The total spin of the ground state of a Heisenberg magnet on two squares that share a corner

Site i has spin sᵢ and spin vector Sᵢ (ħ = 1). How large can the total spin of a ground state be, and how much does a larger spin cost?
  (a) H = 2S₁·S₂ + 2S₁·S₃ + 3S₂·S₄ + 3S₃·S₄ + 3S₄·S₅ + 3S₄·S₆ + 2S₅·S₇ + 2S₆·S₇, with all spins 1/2
  (b) H = S₁·S₂ + S₁·S₃ + S₂·S₄ + S₃·S₄ + S₄·S₅ + S₄·S₆ + S₅·S₇ + S₆·S₇, with all spins 1/2

Bounds are rounded outwards (lower ones down, upper ones up). Percentages come from the rounded numbers as printed.

(a) First take −3a − 3b + 3c + 2d, where a = (1,2)(3,4)(5,7), b = (1,3)(2,4)(5,7), c = (1,2)(4,5)(6,7), d = (1,3)(2,7)(4,6) are products of singlets (↑↓ − ↓↑)/√2, with the free spin up. Between two of them, Sᵢ·Sⱼ is −3/4 or 3/4 times the overlap if their bonds link i to j in an odd or even number of steps, and otherwise 0. So
  ⟨a|H|a⟩ = (3/4)(−2 − 3 − 2) = −21/4
  ⟨a|b⟩ = 1/2, ⟨a|H|b⟩ = (3/8)(−2 − 2 − 3 − 3 − 2) = −9/2
  ⟨a|c⟩ = −1/4, ⟨a|H|c⟩ = (−3/16)(−2 − 3 − 3 − 3 − 2 − 2) = 45/16
  ⟨a|d⟩ = −1/8, ⟨a|H|d⟩ = (−3/32)(−2 − 2 − 3 − 3 − 3 − 3 − 2 − 2) = 15/8
  ⟨b|H|b⟩ = (3/4)(−2 − 3 − 2) = −21/4
  ⟨b|c⟩ = −1/8, ⟨b|H|c⟩ = (−3/32)(−2 − 2 − 3 − 3 − 3 − 3 − 2 − 2) = 15/8
  ⟨b|d⟩ = −1/4, ⟨b|H|d⟩ = (−3/16)(−2 − 3 − 3 − 3 − 2 − 2) = 45/16
  ⟨c|H|c⟩ = (3/4)(−2 − 3 − 2) = −21/4
  ⟨c|d⟩ = 1/8, ⟨c|H|d⟩ = (3/32)(−2 − 2 − 3 − 3 − 3 − 3 − 2 − 2) = −15/8
  ⟨d|H|d⟩ = (3/4)(−2 − 3) = −15/4
and ⟨H⟩ = [9·(−21/4) + 18·(−9/2) − 18·(45/16) − 12·(15/8) + 9·(−21/4) − 18·(15/8) − 12·(45/16) + 9·(−21/4) + 12·(−15/8) + 4·(−15/4)]/[9 + 18·(1/2) − 18·(−1/4) − 12·(−1/8) + 9 − 18·(−1/8) − 12·(−1/4) + 9 + 12·(1/8) + 4] = −3207/422 ≤ −7.5995.

If the spins of two groups of sites add up to p ≥ q, the scalar product of their spin vectors is at least −q(p + 1). Two groups of sites whose spins add up to p and q have, at total spin S, a scalar product of at least [S(S+1) − p(p+1) − q(q+1)]/2. When a block's field μ equals one of its allowed values of S, S(S+1)/2 − μS is least there. A multiplet of spin 3/2 or more has a member with Σᵢ Sᵢᶻ ≥ 3/2. On it, write H as the sum of the left sides in
  (4/5)[S₁·(S₂ + S₃) − (3/2)(S₁ + S₂ + S₃)ᶻ] ≥ (4/5)[(15/4 − 3/4 − 2)/2 − 9/4] = −7/5
  (9/5)S₄·(S₂ + S₃ + S₅ + S₆) ≥ −(9/5)·(1/2)·3 = −27/10
  (4/5)[S₇·(S₅ + S₆) − (3/2)(S₅ + S₆ + S₇)ᶻ] ≥ −7/5
  (6/5)[(S₁ + S₄)·(S₂ + S₃) − (S₁ + S₂ + S₃ + S₄)ᶻ] ≥ (6/5)[(2 − 2·2)/2 − 1] = −12/5
  (6/5)[(S₄ + S₇)·(S₅ + S₆) − (S₄ + S₅ + S₆ + S₇)ᶻ] ≥ −12/5
  (12/5)Σᵢ Sᵢᶻ ≥ 18/5
The shared terms add up: 4/5 + 6/5 = 2 for S₁·S₂, S₁·S₃, S₅·S₇, S₆·S₇; −(4/5)·(3/2) − 6/5 + 12/5 = 0 for S₁ᶻ, S₂ᶻ, S₃ᶻ, S₇ᶻ, S₅ᶻ, S₆ᶻ; 9/5 + 6/5 = 3 for S₂·S₄, S₃·S₄, S₄·S₅, S₄·S₆; −6/5 − 6/5 + 12/5 = 0 for S₄ᶻ. So its energy is at least −67/10 = −6.7.

Every ground state therefore has spin 1/2, and reaching spin 3/2 costs at least −67/10 + 3207/422 = 949/1055 ≥ 0.8995. Numerically (uncertified) the two energies are −8.186 and −5.847, so that is 38% of the true cost.

(b) First take −3a − 3b + 4c + 2d, where a = (1,2)(3,4)(5,7), b = (1,3)(2,4)(5,7), c = (1,2)(4,5)(6,7), d = (1,2)(3,7)(5,6). So
  ⟨a|H|a⟩ = (3/4)(−1 − 1 − 1) = −9/4
  ⟨a|b⟩ = 1/2, ⟨a|H|b⟩ = (3/8)(−1 − 1 − 1 − 1 − 1) = −15/8
  ⟨a|c⟩ = −1/4, ⟨a|H|c⟩ = (−3/16)(−1 − 1 − 1 − 1 − 1 − 1) = 9/8
  ⟨a|d⟩ = 1/4, ⟨a|H|d⟩ = (3/16)(−1 − 1 − 1 + 1 − 1 + 1) = −3/8
  ⟨b|H|b⟩ = (3/4)(−1 − 1 − 1) = −9/4
  ⟨b|c⟩ = −1/8, ⟨b|H|c⟩ = (−3/32)(−1 − 1 − 1 − 1 − 1 − 1 − 1 − 1) = 3/4
  ⟨b|d⟩ = 1/8, ⟨b|H|d⟩ = (3/32)(−1 − 1 − 1 − 1 − 1 + 1 − 1 + 1) = −3/8
  ⟨c|H|c⟩ = (3/4)(−1 − 1 − 1) = −9/4
  ⟨c|d⟩ = −1/4, ⟨c|H|d⟩ = (−3/16)(−1 + 1 − 1 + 1 + 1 − 1) = 0
  ⟨d|H|d⟩ = (3/4)(−1) = −3/4
and ⟨H⟩ = [9·(−9/4) + 18·(−15/8) − 24·(9/8) − 12·(−3/8) + 9·(−9/4) − 24·(3/4) − 12·(−3/8) + 16·(−9/4) + 4·(−3/4)]/[9 + 18·(1/2) − 24·(−1/4) − 12·(1/4) + 9 − 24·(−1/8) − 12·(1/8) + 16 + 16·(−1/4) + 4] = −597/190 ≤ −3.1421.

A multiplet of spin 3/2 or more has a member with Σᵢ Sᵢᶻ ≥ 3/2. On it, write H as the sum of the left sides in
  (2/5)[S₁·(S₂ + S₃) − (3/2)(S₁ + S₂ + S₃)ᶻ] ≥ (2/5)[(15/4 − 3/4 − 2)/2 − 9/4] = −7/10
  (2/5)S₄·(S₂ + S₃ + S₅ + S₆) ≥ −(2/5)·(1/2)·3 = −3/5
  (2/5)[S₇·(S₅ + S₆) − (3/2)(S₅ + S₆ + S₇)ᶻ] ≥ −7/10
  (3/5)[(S₁ + S₄)·(S₂ + S₃) − (S₁ + S₂ + S₃ + S₄)ᶻ] ≥ (3/5)[(2 − 2·2)/2 − 1] = −6/5
  (3/5)[(S₄ + S₇)·(S₅ + S₆) − (S₄ + S₅ + S₆ + S₇)ᶻ] ≥ −6/5
  (6/5)Σᵢ Sᵢᶻ ≥ 9/5
Here 2/5 + 3/5 = 1 for S₁·S₂, S₁·S₃, S₂·S₄, S₃·S₄, S₄·S₅, S₄·S₆, S₅·S₇, S₆·S₇; −(2/5)·(3/2) − 3/5 + 6/5 = 0 for S₁ᶻ, S₂ᶻ, S₃ᶻ, S₇ᶻ, S₅ᶻ, S₆ᶻ; −3/5 − 3/5 + 6/5 = 0 for S₄ᶻ. So its energy is at least −13/5 = −2.6.

Every ground state therefore has spin 1/2, and reaching spin 3/2 costs at least −13/5 + 597/190 = 103/190 ≥ 0.5421. Numerically the two energies are −3.382 and −2.240, so that is 47% of the true cost.